Raising a 2-RDM bound without knowing the answer: 6 electrons in 6 orbitals of Co(CO)₆⁺

Co(CO)₆⁺, octahedral at the metal. Bond lengths in Å: C2–O3, C4–O5, C8–O9 1.15. We keep 6 electrons in 6 localized RHF/6-31G orbitals, and freeze the other 104. Filled in the mean field: 1 = πy(C2–O3), 2 = πy(C4–O5), 3 = πz(C8–O9). Empty: 4 = pz(C6) + pz(C8) − pz(O9), 5 = p(C2) − p(O3) − p(C6), 6 = p(C4) − p(O5) + p(C6).

H = Σ h_pq E_pq + ½ Σ (pq|rs)(E_pq E_rs − δ_qr E_ps), where E_pq = a_p†a_q + b_p†b_q, and a and b annihilate up and down electrons. Our bounds are for this finite model, defined by these rounded integrals, with h_pq = h_qp, (pq|rs) = (qp|rs) = (rs|pq) and all others zero. Repulsion integrals under 12 were replaced by their mean field. All energies are in millihartree.
h11 = −1949, h22 = −1949, h33 = −2016, h44 = −1446, h55 = −1337, h66 = −1337, h12 = −40, h13 = −34, h14 = −33, h15 = 76, h16 = −25, h23 = 34, h24 = 33, h25 = −25, h26 = 76, h34 = 80, h35 = −38, h36 = 38, h45 = −119, h46 = 119, h56 = −169
(11|11) = 653, (11|22) = 110, (11|33) = 144, (11|44) = 174, (11|55) = 398, (11|66) = 143, (22|22) = 653, (22|33) = 144, (22|44) = 174, (22|55) = 143, (22|66) = 398, (33|33) = 653, (33|44) = 393, (33|55) = 161, (33|66) = 161, (44|44) = 384, (44|55) = 223, (44|66) = 223, (55|55) = 409, (55|66) = 203, (66|66) = 409
(15|15) = 99, (26|26) = 99, (34|34) = 102, (45|45) = 45, (46|46) = 45, (56|56) = 37
(11|14) = −28, (11|15) = −144, (11|16) = −42, (11|25) = 34, (11|26) = 19, (11|34) = 18, (11|35) = 28, (11|45) = 52, (11|46) = 17, (11|56) = 41, (22|15) = 19, (22|16) = 34, (22|24) = 28, (22|25) = −42, (22|26) = −144, (22|34) = 18, (22|36) = −28, (22|45) = −17, (22|46) = −52, (22|56) = 41, (33|14) = 30, (33|15) = 15, (33|24) = −30, (33|26) = 15, (33|34) = −151, (33|35) = −18, (33|36) = 18, (33|45) = 55, (33|46) = −55, (44|14) = 24, (44|15) = 26, (44|24) = −24, (44|26) = 26, (44|45) = 27, (44|46) = −27, (44|56) = −12, (55|16) = −14, (55|25) = 26, (55|26) = 26, (55|34) = 30, (55|35) = 20, (55|45) = 15, (55|46) = 39, (66|15) = 26, (66|16) = 26, (66|25) = −14, (66|34) = 30, (66|36) = −20, (66|45) = −39, (66|46) = −15
(14|15) = 20, (15|16) = 21, (24|26) = −20, (25|26) = 21, (34|35) = 16, (34|36) = −16, (35|45) = 13, (36|46) = 13, (45|46) = −28, (45|56) = 30, (46|56) = −30

We want a good lower bound on the energy E of the lowest singlet, and will compare with a trial state only at the end. The variational 2-RDM (two-electron reduced density matrix) lower bound, or bootstrap, is a semidefinite program. Its unknowns are the one- and two-body moments (expectation values), and it minimizes ⟨H⟩ under conditions that the true state meets. The moments that it finds, the minimizer, need not be those of any state. They can be taken real, and averaged over spin rotations. We start with the sum rules ⟨N⟩ = 6, ⟨E_pq N⟩ = 6⟨E_pq⟩ and ⟨S²⟩ = 0, and with ⟨O†O⟩ ≥ 0 for every O that removes two electrons (the P condition), adds two (Q) or moves one (G). At each step we try further conditions, going on to larger ones, up to a limit, if none gains much. We shortlist them by their results, and from that list keep the cheapest that gains at least half as much as the best.

For orbital 1, say, α1 = a1†a1, β1 = b1†b1, α1′ = 1 − α1, n1 = E11, m1 = 2 − n1, and S1 is its spin. Numbers are computed in floating point unless they are called proved. Proved bounds are rounded outwards. Unproved energies and gains can be off by 1 in their last digit, as we round them so that they add up. Working uses the printed numbers, an expectation value given without working uses the unrounded moments, and a 0 may be a small number rounded.

Step 1. P, Q and G give −8311.668. We show a few of the moments, rounded, in units of 10⁻⁵.
moment | meaning | minimizer
n4 | electrons in orbital 4 | 2545
m1 | holes in πy(C2–O3) | 2516
m2 | holes in πy(C4–O5) | 2516
m3n4 | holes in πz(C8–O9) times electrons in orbital 4 | 4667
m1n5 | holes in πy(C2–O3) times electrons in orbital 5 | 4435
m2n6 | holes in πy(C4–O5) times electrons in orbital 6 | 4435
S5·S6 | spin correlation of orbital 5 and orbital 6 | −187
S3·S4 | spin correlation of πz(C8–O9) and orbital 4 | −129
S1·S5 | spin correlation of πy(C2–O3) and orbital 5 | −125
E43² | a pair from πz(C8–O9) to orbital 4 | −20384
E51² | a pair from πy(C2–O3) to orbital 5 | −19190
E62² | a pair from πy(C4–O5) to orbital 6 | −19190

Erdahl's T1 condition is ⟨O†O + OO†⟩ ≥ 0 for any sum O of products of three annihilators. The three-body terms cancel. T2 is like T1, but for products of a creator followed by two annihilators. The negative eigenvalues of the whole T1 matrix, over spin orbitals, add up to −7558 in those units, with most weight on products of the orbitals 135 (11%), 236 (11%), 145 (9%) and 246 (9%). Those of T2 add up to −31316, led by 4†15 (3%), 4†26 (3%), 5†45 (3%) and 6†46 (3%).

To find the numbered tests, we scan thousands of simple inequalities at the minimizer, and pick a few that it breaks, favouring short ones with a large estimated gain.

(1) This tests the amplitude for moving an electron from orbital 4 to orbital 5 with the T2 operators u = b1†a1a4, v = b4†a1a4 and w = b4†a1a5, writing (u,v) for ⟨u†v + vu†⟩.
(u,u) = ⟨α1β1′α4 + α1′β1α4′⟩ = ⟨α1′ − α1′β1′ − α1′α4 + β1′α4⟩ = 1258 − 1146 − 327 + 303 = 88
(v,v) = ⟨α1α4β4′ + α1′α4′β4⟩ = ⟨α4 − α1′α4 + α1′β4 − α4β4⟩ = 1273 − 327 + 303 − 1096 = 153
(w,w) = ⟨α1β4′α5 + α1′β4α5′⟩ = ⟨α5 + α1′β4 − α1′α5 − β4α5⟩ = 1250 + 303 − 1150 − 317 = 86
(u,v) = ⟨b4†b1α1′ − b4†b1α4⟩ = −61 − 18 = −79
(u,w) = ⟨−a4†b4†b1a5⟩ = −28
(v,w) = ⟨a5†a4 − a5†a4α1′ − a5†a4β4⟩ = 157 − 179 − 136 = −158
For O = u + v + w, (O,O) = 88 + 153 + 86 + 2(−79) + 2(−28) + 2(−158) = −203, which is impossible.

Braces limit O to some orbitals. Three sets in braces give the orbitals for each of O's three factors. Doublet or quartet limits O to that spin. Occupation probabilities are only the diagonal of a density matrix: each pattern of up and down electrons on the orbitals gets a nonnegative probability.
A condition's cost is its number of Lagrange multipliers: one for an equation or inequality, and r(r + 1)/2 for each spin block with r rows, which makes 2034 for P, Q and G. Its least eigenvalue is that of its matrix at the current minimizer, in the moments' units, with a row for each distinct product of operators. Its gain is the rise in the bound when we add it and solve again. Higher moments are chosen to make the least eigenvalue as large as possible, even where kept conditions share them.
To search for good orbitals for a type of condition, we estimate the gains of many choices, solve with up to three of the most promising, and list the best. Other candidates may just take the orbitals of a numbered test. In all we solve with 30 conditions, and list 12.
condition | cost | least eigenvalue | gain
(1) alone | 1 | – | 0.022
occupation probabilities of {1,4,5} | 36 | 1.7 | 0.000
T1 on {3}{1,5}{1,4,5} | 42 | −162 | 0.213
quartet T2 on {1,4,5} | 45 | −91 | 0.046
quartet T2 on {2,3,4,5,6}†{2,6}{4,6} | 120 | −133 | 0.115
(1) for every choice of orbitals | 120 | – | 0.023
T2 on {5,6}†{3}{1,3,4,5} | 126 | −145 | 0.075
doublet T2 on {4,5}†{2,6}{2,5,6} | 136 | −159 | 0.070
T1 on {1,3,4,5} | 220 | −183 | 0.308
doublet T2 on {3,5,6}†{3,4}{3,4,5} | 300 | −214 | 0.108
T2 on {4}†{1,2,6}{2,3,4,5} | 342 | −137 | 0.139
T1 on {3,5}{1,3,4}{1,4,6} | 370 | −217 | 0.602
We keep T1 on {1,3,4,5}, and the bound rises to −8311.360.

Step 2. From here on we mostly pick moments that have changed a lot, or that a test below depends on.
moment | meaning | last minimizer | minimizer
m3n5 | holes in πz(C8–O9) times electrons in orbital 5 | 1121 | 796
n4n5 | electrons in orbital 4 times electrons in orbital 5 | 1224 | 776
S4·S5 | spin correlation of orbital 4 and orbital 5 | −32 | −106
E31 | an electron from πy(C2–O3) to πz(C8–O9) | 130 | 163
E65m3 | an electron from orbital 5 to orbital 6, times holes in πz(C8–O9) | −442 | −511

The negative eigenvalues of T1 add up to −5892, led by 236 (14%), 145 (11%), 234 (10%) and 246 (10%). Those of T2 add up to −23909, led by 4†26 (4%), 6†36 (3%), 6†46 (3%) and 6†34 (3%).

(2) This tests the amplitude for moving an electron from orbital 4 to orbital 6 with the T2 operators u = b6†a3a4, v = b5†a3a4 and w = b6†a3a6.
(u,u) = ⟨α3α4β6′ + α3′α4′β6⟩ = ⟨α4 − α3′α4 + α3′β6 − α4β6⟩ = 1264 − 1185 + 261 − 320 = 20
(v,v) = ⟨α3α4β5′ + α3′α4′β5⟩ = ⟨α4 − α3′α4 + α3′β5 − α4β5⟩ = 1264 − 1185 + 197 − 229 = 47
(w,w) = ⟨α3α6β6′ + α3′α6′β6⟩ = ⟨α6 − α3′α6 + α3′β6 − α6β6⟩ = 1210 − 271 + 261 − 962 = 238
(u,v) = ⟨b6†b5α3′ − b6†b5α4⟩ = −119 − (−63) = −56
(u,w) = ⟨a6†a4 − a6†a4α3′ − a6†a4β6⟩ = −153 − (−145) − (−166) = 158
(v,w) = ⟨−a6†b5†b6a4⟩ = 16
For O = 2u + v − w, (O,O) = 4(20) + 47 + 238 + 4(−56) − 4(158) − 2(16) = −523, which is impossible.

We solve with 12 conditions, and list 6.
condition | cost | least eigenvalue | gain
(2) with any coefficients | 6 | −88 | 0.037
quartet T2 on {3,4,6} | 45 | −85 | 0.053
quartet T2 on {2,5,6}†{3,5,6}{4,5,6} | 171 | −205 | 0.120
T1 on {3,5}{1,3,4}{1,4,6} | 370 | −133 | 0.345
T1 on {2,3}{2,3,4,6}{2,4,5,6} | 510 | −223 | 0.544
T2 on {3,5,6}†{2,3}{3,4,6} | 681 | −175 | 0.147
We keep T1 on {3,5}{1,3,4}{1,4,6}, and the bound rises to −8311.015.

Step 3. The unit is now 10⁻⁴.
moment | meaning | last minimizer | minimizer
m1m2 | holes in πy(C2–O3) times holes in πy(C4–O5) | 83 | 55
m1n6 | holes in πy(C2–O3) times electrons in orbital 6 | 106 | 75
n4n6 | electrons in orbital 4 times electrons in orbital 6 | 124 | 94
E21 | an electron from πy(C2–O3) to πy(C4–O5) | 21 | 27
E51E61 | electrons from πy(C2–O3) to orbital 5 and from πy(C2–O3) to orbital 6 | −473 | −482

The negative eigenvalues of T1 add up to −315, led by 236 (11%), 145 (11%), 346 (8%) and 125 (7%). Those of T2 add up to −1476, led by 4†34 (4%), 4†26 (3%), 6†26 (3%) and 2†34 (3%).

We solve with 23 conditions, and list 9.
condition | cost | least eigenvalue | gain
quartet T2 on {1,2,6}†{2,5,6}{4,5,6} | 171 | −4.7 | 0.063
quartet T2 on {2,4,5,6} | 300 | −7.1 | 0.077
T1 on {2,3}{2,3,4,6}{2,4,5,6} | 510 | −9.1 | 0.227
T2 on {1,2,3,4,6}†{1}{1,2,5,6} | 750 | −5.4 | 0.069
T1 on {1,2,4,5,6} | 875 | −10 | 0.310
T1 on {5,6}{1,2,3,4}{2,4,5,6} | 925 | −8.8 | 0.247
quartet T2 on {2,4,5,6}†{2,4,5,6}{1,3,4,5,6} | 1596 | −10 | 0.298
T2 on {2,3,4,5,6}†{2,6}{2,4,5,6} | 2155 | −15 | 0.143
all of T1 | 2695 | −12 | 0.517
We keep T1 on {1,2,4,5,6}, and the bound rises to −8310.705.

Step 4.
moment | meaning | last minimizer | minimizer
m2m3 | holes in πy(C4–O5) times holes in πz(C8–O9) | 87 | 31
m3n6 | holes in πz(C8–O9) times electrons in orbital 6 | 96 | 40
n4n6 | electrons in orbital 4 times electrons in orbital 6 | 94 | 40
E32 | an electron from πy(C4–O5) to πz(C8–O9) | −18 | −24
E65 | an electron from orbital 5 to orbital 6 | 92 | 97

The negative eigenvalues of T1 add up to −137, led by 346 (15%), 125 (11%), 246 (11%) and 135 (10%). Those of T2 add up to −577, led by 2†34 (5%), 3†26 (4%), 4†34 (4%) and 3†15 (4%).

T2′ extends T2 by letting each of its two squares add its own single annihilators, on any of the same orbitals, to O. We can ask that a few orbitals have a positive reduced density matrix, with only the electron numbers and spins that the other orbitals can complete. Its higher moments are new unknowns, shared with any other condition on those orbitals. A density matrix has a row for each allowed state.
We solve with 14 conditions, and list 9.
condition | cost | least eigenvalue | gain
T2 on {3,4,5}†{3,4}{4,5,6} | 681 | −3.0 | 0.026
density matrix of {2,3,4,6} | 860 | −0.19 | 0.101
T1 on {2,3,4,5,6} | 875 | −6.2 | 0.111
density matrices of {2,3,4,6} and {3,4,5,6} | 1720 | −0.31 | 0.163
all of T1 | 2695 | −6.7 | 0.207
T2 on {2,3,4,5,6}†{2,3}{1,2,3,4,5,6} | 6085 | −5.6 | 0.074
T2′ on {2,3,4,5,6}†{3,4,6}{2,3,4,5,6} | 7705 | −16 | 0.135
T2′ on {2,3,4,5,6} | 10455 | −17 | 0.154
T2 on {2,3,4,5,6}†{1,2,3,4,5,6}{1,2,3,4,5,6} | 19140 | −11 | 0.217
We keep T1 on {2,3,4,5,6}, and the bound rises to −8310.594.

Step 5.
moment | meaning | last minimizer | minimizer
m1m3 | holes in πy(C2–O3) times holes in πz(C8–O9) | 36 | 10
m3n5 | holes in πz(C8–O9) times electrons in orbital 5 | 44 | 17
n4n5 | electrons in orbital 4 times electrons in orbital 5 | 45 | 19
E21 | an electron from πy(C2–O3) to πy(C4–O5) | 24 | 25
E54 | an electron from orbital 4 to orbital 5 | 57 | 60

The negative eigenvalues of T1 add up to −33, led by 345 (10%), 145 (10%), 234 (8%) and 134 (7%). Those of T2 add up to −150, led by 3†15 (4%), 1†34 (4%), 4†34 (3%) and 5†34 (3%).

We solve with 7 conditions, and list 5.
condition | cost | least eigenvalue | gain
occupation probabilities of {1,2,3} | 36 | 0.10 | 0.000
all of T1 | 2695 | −2.1 | 0.096
quartet T2 | 4095 | −1.7 | 0.064
T2 on {2,3,4,5,6}†{1,2,3,4,5,6}{1,2,3,4,5,6} | 19140 | −2.3 | 0.107
doublet T2 | 23436 | −4.1 | 0.222
We keep doublet T2, and the bound rises to −8310.372.

We stop here, as the conditions have grown too costly.

How much is still missing? The bound has risen by 1.296, while the sum of T2's negative eigenvalues, in units of 10⁻⁴, has gone from −3132 to 0. But that sum can't see what T2 itself misses, so a small one doesn't mean a small gap. To know, we need an upper bound.
A configuration lists the number of electrons in each orbital. The upper bound comes from a trial state, here the lowest singlet eigenvector, at −8310.360. Its main configurations, with their weights rounded down, are 222000 96.3%, 220200 0.96%, 022020 0.86%, 202002 0.86%, 221100 0.12%, 122010 0.12%. So the gap was 1.308 and is now 0.012, with 99% of it closed.

These five additions cost 25776. Leaving out each addition in turn would lose 0.000, 0.000, 0.000, 0.000 and 0.222. So T1 on {1,2,4,5,6}, for one, could now be dropped. For comparison, P, Q and G would leave 0.138 with all of T1 at a cost of 2695, or 0.012 with all of T2′ at a cost of 30201.

For the conditions that we kept, the Lagrange multipliers write H as a constant plus terms with nonnegative expectation values (a sum-of-squares certificate, too long to print). Rounding them and the trial state, checking in exact arithmetic and rounding the result outwards proves −8310.373 ≤ E ≤ −8310.360.
Evaluating the certificate in the trial state shows where the remaining gap is, rounded so as to add up: 0.001 in P, 0.001 in Q and 0.010 in doublet T2. The other conditions have under 0.001 each.